Ten spin-½ electrons on Haldane's sphere at 2l = 8 with V₁ repulsion, total spin 1

N = 10 spin-½ electrons share the 9 orbitals of one Landau level on a sphere, a finite shell with l = 4. That is one flux quantum below the value 2l = N − 1 of the ferromagnetic ν = 1 state. With n_m the number of pairs of angular momentum 2l − m (spin triplets for odd m, singlets otherwise), and Haldane's pseudopotentials V_m as coefficients,
H = n₁.
Bound the lowest energy E with total spin S = 1.

Bounds are rounded outwards (lower ones down, upper ones up), and the certificate's constant down. Gaps come from the printed numbers, and the shares of the excess are rounded to sum to 100%.

The 9 numbers n_m ≥ 0 sum to 45, of which S(S + 1)/2 + 3N(N − 2)/8 = 31 are triplets. Spread evenly over the pair states they give 12.92, the mean energy of all 7,560 states with S = S_z = 1. The best S = 1 vector in 728 occupation states (60 ms) gives E ≤ 8.73. Gaps to the upper bound are given as shares of the 4.19 gained below that mean.

Minimizing ⟨H⟩ over mean n_m, under conditions that every state obeys, bounds E from below. The rank-k density multipole has the square G_k = 10 + 2 Σ R_k(m) n_m ≥ 0, where the 6j symbol in R_k(m) = 9(−1)^m{4 4 8−m; 4 4 k} makes it a polynomial in x = (8 − m)(9 − m)/40 − 1: R₁ = x, R₂ = (120 x² + 3 x − 40)/77. The spin density gives G′_k = 30 + 2 (Σ_triplet − 3 Σ_singlet) R_k n_m ≥ 0. The eight holes form h_m = n_m − (1/9) w_m ≥ 0 pairs in a channel of w_m states, so n₀ ≥ 17/9, n₁ ≥ 5, n₂ ≥ 13/9 and so on.
The G_k with k ≤ 6 leave the bound at the trivial 0.
With G₁, …, G₈ alone, the minimum 2.22 has n₀ ≈ 11.12, n₁ ≈ 2.22, n₃ ≈ 16.94, n₄ ≈ 2.88, n₅ ≈ 8.55 and n₇ ≈ 3.29, where R₈ ≈ 4×10⁻⁵, −0.001, −0.028, 0.098, −0.255, −0.800 and G₁ = G₆ = G₇ = G₈ = 0.
Each row gives the bound, and the multipole that its minimum violates most (relative to its constant term), both from unrounded n_m.
conditions | E ≥ | gap | worst multipole | time
G_k, k ≤ 6 | 0.00 | 208% | G′₁ = −38 | 1 ms
G_k, k ≤ 8 | 2.22 | 155% | G′₁ = −40 | 1 ms
all G_k, G′_k | 5.44 | 79% | all ≥ 0 | 2 ms
+ holes | 5.55 | 76% | all ≥ 0 | 3 ms

A rounded certificate for the full linear program subtracts
0.4061 G₁ + 0.0366 G₅ + 0.4167 G₆ + 0.1221 G₇ + 0.0882 G′₁ + 0.8077 h₆ + 0.2373 h₇ + 0.8974 (triplets − 31)
from H, leaving the constant 16.0444 and pair energies ≥ −0.2333. So E ≥ −45·0.2333 + 16.0444 ≥ 5.54. The best trial state's excess of 3.19 over that sits, by unrounded values, in G₆ (36%), h₆ (20%), G′₁ (18%), G₇ (11%), h₇ (8%) and G₅ (5%), with the other 2% in smaller terms. The unrounded certificate, which isn't printed, proves the stronger 5.55.

For cubic O, O†O + OO† has no three-body part, so it constrains the n_m too. Its positivity for O = a†a†a† (T1: 18 blocks up to 3×3, 30 ms) gives 6.67 (gap 49%). Adding O = a†a†a (T2: 24 blocks up to 9×9, 70 ms) gives 7.85 (gap 21%). In all, 7.85 ≤ E ≤ 8.73, with the lower bound from the run with T2, whose own certificate isn't printed.

The mean n_m at each optimum, and the structure factor from all the unrounded n_m (uncertified):
m | x | spread evenly | linear program | + T1, T2 | best trial
0 | 0.80 | 5.29 | 6.59 | 5.77 | 5.68
1 | 0.40 | 12.92 | 5.55 | 7.86 | 8.72
2 | 0.05 | 4.04 | 2.65 | 3.57 | 3.45
3 | −0.25 | 9.47 | 18.53 | 14.44 | 13.23
4 | −0.50 | 2.80 | 3.56 | 3.48 | 3.35
5 | −0.70 | 6.03 | 5.91 | 6.80 | 6.93
6 | −0.85 | 1.56 | 0.56 | 1.05 | 1.34
7 | −0.95 | 2.58 | 1.00 | 1.90 | 2.11
8 | −1.00 | 0.31 | 0.65 | 0.13 | 0.18
G_k/10 for k = 1, …, 8, linear program: 0, 0.03, 2.20, 1.45, 0, 0, 0, 0.69.
+ T1, T2: 0.00, 0.23, 1.63, 0.97, 0.39, 0.22, 0.26, 0.47.
Best trial: 0.01, 0.39, 1.41, 0.84, 0.44, 0.28, 0.30, 0.48.

The same conditions, spin by spin:
S | E ≥ | E ≤
0 | 6.99 | 7.64
1 | 7.85 | 8.73
2 | 9.59 | 10.96
3 | 12.19 | 13.51
4 | 15.78 | 16.67
So the ground state has S = 0. A Zeeman term −B S_z forces S = 4 when B > 4.48, and can't when 0 ≤ B < 2.41.